Testing a local energy checked on a grid for a quartic single well

(a) A particle on the line has H = −d²/dx² + V with V = 9x⁴ + x³/4 (ħ²/2m = 1). E₀ is its lowest energy. Let C be the least value of Hξ/ξ at x = −1, 0 and 1, where ξ > 0 has −ξ′/ξ = 3x. Prove or refute the claim E₀ ≥ C.
(b) As in (a), with V = 9x⁴ + 4x³ and −ξ′/ξ = 5x/2 + 1/2.

Bounds are rounded outwards (lower ones down, upper ones up). Gaps and percentages come from the rounded numbers as printed.

(a) The local energy is 9x⁴ + x³/4 + 3 − 9x², with the values
  x = −1: 9 − 1/4 − 9 + 3 = 11/4
  x = 0: 3
  x = 1: 9 + 1/4 − 9 + 3 = 13/4
so C = 11/4 = 2.75. But at x = −1/2 it is 9/16 − 1/32 − 9/4 + 3 = 41/32, which is lower, so Barta's inequality with ξ does not give C.

Take ψ = φ = e^(−3x²/2), so that ψ′/φ = −3x. Averaging over the normalized φ², x is Gaussian with mean 0 and variance 1/6, so ⟨x²⟩ = 1/6, ⟨x³⟩ = 0 and ⟨x⁴⟩ = 1/12. Then
  kinetic = ⟨9x²⟩ = 3/2
  potential = ⟨9x⁴ + x³/4⟩ = 3/4
and E₀ ≤ 3/2 + 3/4 = 9/4 = 2.25. That is less than C, so the claim is false.

A valid lower bound. For real W(x), integrating ‖ψ′ + Wψ‖² by parts gives H = A†A + U, with A = d/dx + W and U = V + W′ − W². As A†A ≥ 0, E₀ ≥ inf U, and a number lies under U if the difference can be written with no negative term. With W = ax, U = 9x⁴ + x³/4 − a²x² + a, and inf U is largest near a = 2.05. For W = 2x,
  W′ = 2 and W² = 4x²
  U = 9x⁴ + x³/4 − 4x² + 2
  U − 93/64 = 9x⁴ + x³/4 − 4x² + 35/64 = (x + 1/2)²[9(x − 35/72)² + 35/576] + 5x²/16 ≥ 0
so E₀ ≥ 93/64 > 1.45.

So 1.45 ≤ E₀ ≤ 2.25, a gap of 36% of the zero-point energy. Numerically (uncertified) E₀ ≈ 2.205. On the same scale the lower bound misses it by 34%, and the upper by 2.0%. C = 2.75 lies above the numerical E₀ by 25% of that scale.

(b) The local energy is 9x⁴ + 4x³ + 5/2 − (25x²/4 + 5x/2 + 1/4) = 9x⁴ + 4x³ − 25x²/4 − 5x/2 + 9/4, with the values
  x = −1: 9 − 4 − 25/4 + 5/2 + 9/4 = 7/2
  x = 0: 9/4
  x = 1: 9 + 4 − 25/4 − 5/2 + 9/4 = 13/2
so C = 9/4 = 2.25. But at x = 1/2 it is 9/16 + 1/2 − 25/16 − 5/4 + 9/4 = 1/2, which is lower, so Barta's inequality with ξ does not give C.

Take ψ = φ = e^(−3(x + 1/6)²/2), so that ψ′/φ = −3x − 1/2. Averaging over the normalized φ², x is Gaussian with mean −1/6 and variance 1/6, so ⟨x⟩ = −1/6, ⟨x²⟩ = 7/36, ⟨x³⟩ = −19/216 and ⟨x⁴⟩ = 145/1296. Then
  kinetic = ⟨9x² + 3x + 1/4⟩ = 7/4 − 1/2 + 1/4 = 3/2
  potential = ⟨9x⁴ + 4x³⟩ = 145/144 − 19/54 = 283/432
and E₀ ≤ 3/2 + 283/432 = 931/432 < 2.156. That is less than C, so the claim is false.

A valid lower bound. With W = bx + a, U = 9x⁴ + 4x³ − b²x² − 2abx + b − a², and inf U is largest near a = 0.244 and b = 1.97. For W = 2x + 1/4,
  W′ = 2 and W² = 4x² + x + 1/16
  U = 9x⁴ + 4x³ − 4x² − x + 31/16
  U − 11/8 = 9x⁴ + 4x³ − 4x² − x + 9/16 = 9(x² + 2x/9 − 1/4)² + x²/18 ≥ 0
so E₀ ≥ 11/8 = 1.375.

So 1.375 ≤ E₀ ≤ 2.156, a gap of 37% of the zero-point energy (2.12). Numerically (uncertified) E₀ ≈ 2.0834. On the same scale the lower bound misses it by 33%, and the upper by 3.4%. C = 2.25 lies above the numerical E₀ by 7.9% of that scale.